Five electrons on a sphere

Five electrons move on a continuous sphere of radius R = 0.3 bohr. In units of R and ħ²/mR², and with angular momenta l, H = Σ½lᵢ² + ΣV over ten pairs, with V = 0.3/r along the chord r. E is the lowest level of symmetry ²P°.

Bounds are rounded outwards (lower ones down, upper ones up); a tiny safety margin can shift even round values. Gaps come from the printed numbers.

Shells l = 0, 1, 2, 3, … have energies 0, 1, 3, 6, … This symmetry first occurs in the configuration s²p³, and has 1, 1, 4, 3, 1, 7, 8, … multiplets at kinetic energies 3, 5, 6, 7, 8, 9, 10, … So r ≤ 2 gives E ≥ 3 + 10 × 0.15 = 4.5.

In Legendre polynomials 1/r = ΣPₖ and r = 4/3 − (4/5)P₁ − (4/21)P₂ − … By exchange symmetry and angular momentum J, that state and the first of some other symmetries have these numbers of pairs.
pair | J | ⟨1/r⟩ = ⟨P₀⟩ + ⟨P₁⟩ + … | ⟨r⟩ | ²P° | ⁴S° | ²D° | ⁴Pᵉ
s², symmetric | 0 | 1 | 4/3 | 1 | 1 | 1 | 0
sp, antisymmetric | 1 | 1 − 1/3 = 2/3 | 8/5 | 9/2 | 9/2 | 9/2 | 7/2
sp, symmetric | 1 | 1 + 1/3 = 4/3 | 16/15 | 3/2 | 3/2 | 3/2 | 1/2
p², antisymmetric | 1 | 1 + 0 − 1/5 = 4/5 | 48/35 | 3/2 | 3 | 3/2 | 4
p², symmetric | 0 | 1 + 0 + 2/5 = 7/5 | 44/35 | 2/3 | 0 | 0 | 1/3
p², symmetric | 2 | 1 + 0 + 1/25 = 26/25 | 232/175 | 5/6 | 0 | 3/2 | 5/3
For ²P°, first order is 3 + 0.3 × (1.0000 + 3.0000 + 2.0000 + 1.2000 + 0.9333 + 0.8667), so E ≤ 5.701. Bazley's V ≥ Π(ΠV⁻¹Π)⁻¹Π, with Π projecting on this configuration, puts 1/⟨r⟩ for ⟨1/r⟩, giving 3 + 0.3 × (0.7500 + 2.8125 + 1.4063 + 1.0938 + 0.5303 + 0.6286) ≈ 5.166, but the untouched levels start at 5, so only that much is proved.

Projecting V + c on all products under a kinetic cut leaves the others above cut − 10c. For example 1/(V + 1.3) ≈ 0.638 − 0.0891P₁ − 0.0667P₂ − 0.0523P₃ − … Against Rayleigh–Ritz there, relative to the Coulomb shift 2.65:
cut | multiplets | c | lower | upper | gap | time
6 | 2 | 0 | 5.240 | 5.691 | 17% | 30 ms
7 | 6 | 0.1 | 5.387 | 5.681 | 11% | 70 ms
10 | 17 | 0.4 | 5.492 | 5.663 | 6.5% | 0.17 s
12 | 39 | 0.6 | 5.524 | 5.656 | 5.0% | 0.35 s
15 | 81 | 0.9 | 5.548 | 5.652 | 3.9% | 0.57 s
19 | 163 | 1.3 | 5.568 | 5.650 | 3.1% | 1.9 s
At the last cut c = 0 would give 5.516. Altogether 5.568 ≤ E ≤ 5.650. In the trial state's main configurations, the projected (and trial) state has weight 0.991 (0.987) in s²p³, 0.003 (0.004) in p⁵, 0.002 (0.003) in s²pd² and 0.002 (0.003) in sp³d, and its pairs average P₁ ≈ −0.116 (−0.117), P₂ ≈ −0.007 (−0.010) and P₃ ≈ −0.003 (−0.005).

The same method encloses those other symmetries' lowest levels.
symmetry | first in | first order | lowest level | against E
⁴S° | s²p³ | 3 + 0.3 × (1.0000 + 3.0000 + 2.0000 + 2.4000) ≈ 5.520 | [5.430, 5.488] | 0.080 to 0.220 below
²D° | s²p³ | 3 + 0.3 × (1.0000 + 3.0000 + 2.0000 + 1.2000 + 1.5600) ≈ 5.628 | [5.506, 5.586] | order undecided
⁴Pᵉ | sp⁴ | 4 + 0.3 × (2.3333 + 0.6667 + 3.2000 + 0.4667 + 1.7333) ≈ 6.520 | [6.423, 6.477] | 0.773 to 0.909 above